XY chain of three spins with a mode that reaches one spin

With Pauli matrices X, Y, Z, and no cut-off on the quanta, whose energy is the unit,
H = h + a†a + gV(a + a†), g = 0.8,
h = 0.25(Z₁ + Z₂ + Z₃) − 0.25(X₁X₂ + Y₁Y₂ + X₂X₃ + Y₂Y₃),
V = X₃.
Enclose the lowest energy E.

Bounds are rounded outwards (lower ones down, upper ones up). Gaps come from the printed numbers.

h has the lowest level −0.957. With |A|² = A†A, dropping |a + gV|² leaves h − 0.64V² ≥ −1.598, where
V² = 1.
The bound ignores the commutators
C = [h, V] = 0.5iY₃ + 0.5iY₂Z₃,
D = [V, C] = −Z₃ + Y₂Y₃,
C†C = 0.5.

Eigenstates have ⟨[H, Va]⟩ = ⟨(C − V)a − gV²⟩ = 0. Adding cg times this and its adjoint turns the square into |a + g(1 − c)V − gcC|², and leaves h − g²[(1 + c²)V² − c(1 − c)D + c²C†C]. Its lowest level, a lower bound on E for any c, is at least −1.539 at c = 0.1, −1.524 at 0.15, −1.517 at 0.2, −1.520 at 0.25 and −1.531 at 0.3 (near the best of eleven values tried, 9 ms in all). For c = 0.2 the operator is
h − 0.6656V² + 0.1024D − 0.0256C†C = −0.6784 + 0.25(Z₁ + Z₂) + 0.1476Z₃ − 0.25(X₁X₂ + Y₁Y₂ + X₂X₃) − 0.1476Y₂Y₃.

The adiabatic bound works with the coordinate q = (a + a†)/2 instead. The zero-point energy of an oscillator of frequency κ gives a†a ≥ (1 − κ²)q² − (1 − κ)/2, and what is left can be minimized at each q. The lowest level of h + 1.6qV is concave in q, so it lies above its chords, and its slope is at most 1.6 in size. At q = 0, ±0.2, …, ±1 it is at least −0.958, −1.126, −1.407, −1.71, −2.02, −2.333. With κ = 0.35 the worst piece is −0.768 − 1.565q + 0.8775q² − 0.325, at q ≈ 0.892, so E ≥ −1.791. A finer and wider grid gives −1.790 at κ = 0.35, and a coherent state at q = 0.8 gives E ≤ −1.379.

Ritz gives −1.299 with 1 quantum, −1.402 with 2, −1.4390 with 4 and −1.4403498 with 8. From below, E ≥ x if every 8×8 pivot Fₙ = h + n − x − (n + 1)g²VFₙ₊₁⁻¹V is positive, where a completed square shows Fₙ ≥ n/2 for large n. With that and Ritz at 16 quanta, E is in [−1.4403500, −1.4403499] (30 ms). Relative to the shift from h's level (≈ 0.483) the gaps are 33% (square), 16% (commutator) and 72% (adiabatic).

uncertified means | h | D
lowest level at c = 0 | −0.96 | 1.21
at c = 0.2 | −0.95 | 1.10
Ritz state, with ⟨a†a⟩ ≈ 0.48 | −0.83 | 0.60

As g varies, with the lower bounds on the left:
g | square | commutator (c) | adiabatic (κ) | E | coherent state
0.2 | −0.998 | −0.992 (0.2) | −1.042 (0.85) | [−0.984, −0.983] | −0.957
0.4 | −1.118 | −1.097 (0.2) | −1.230 (0.65) | [−1.066, −1.065] | −0.974
0.6 | −1.318 | −1.271 (0.2) | −1.480 (0.45) | [−1.214, −1.213] | −1.122
0.8 | −1.598 | −1.517 (0.2) | −1.790 (0.35) | [−1.441, −1.440] | −1.379
1.2 | −2.398 | −2.241 (0.2) | −2.617 (0.15) | [−2.174, −2.173] | −2.159
1.6 | −3.518 | −3.313 (0.1) | −3.747 (0.1) | [−3.274, −3.273] | −3.270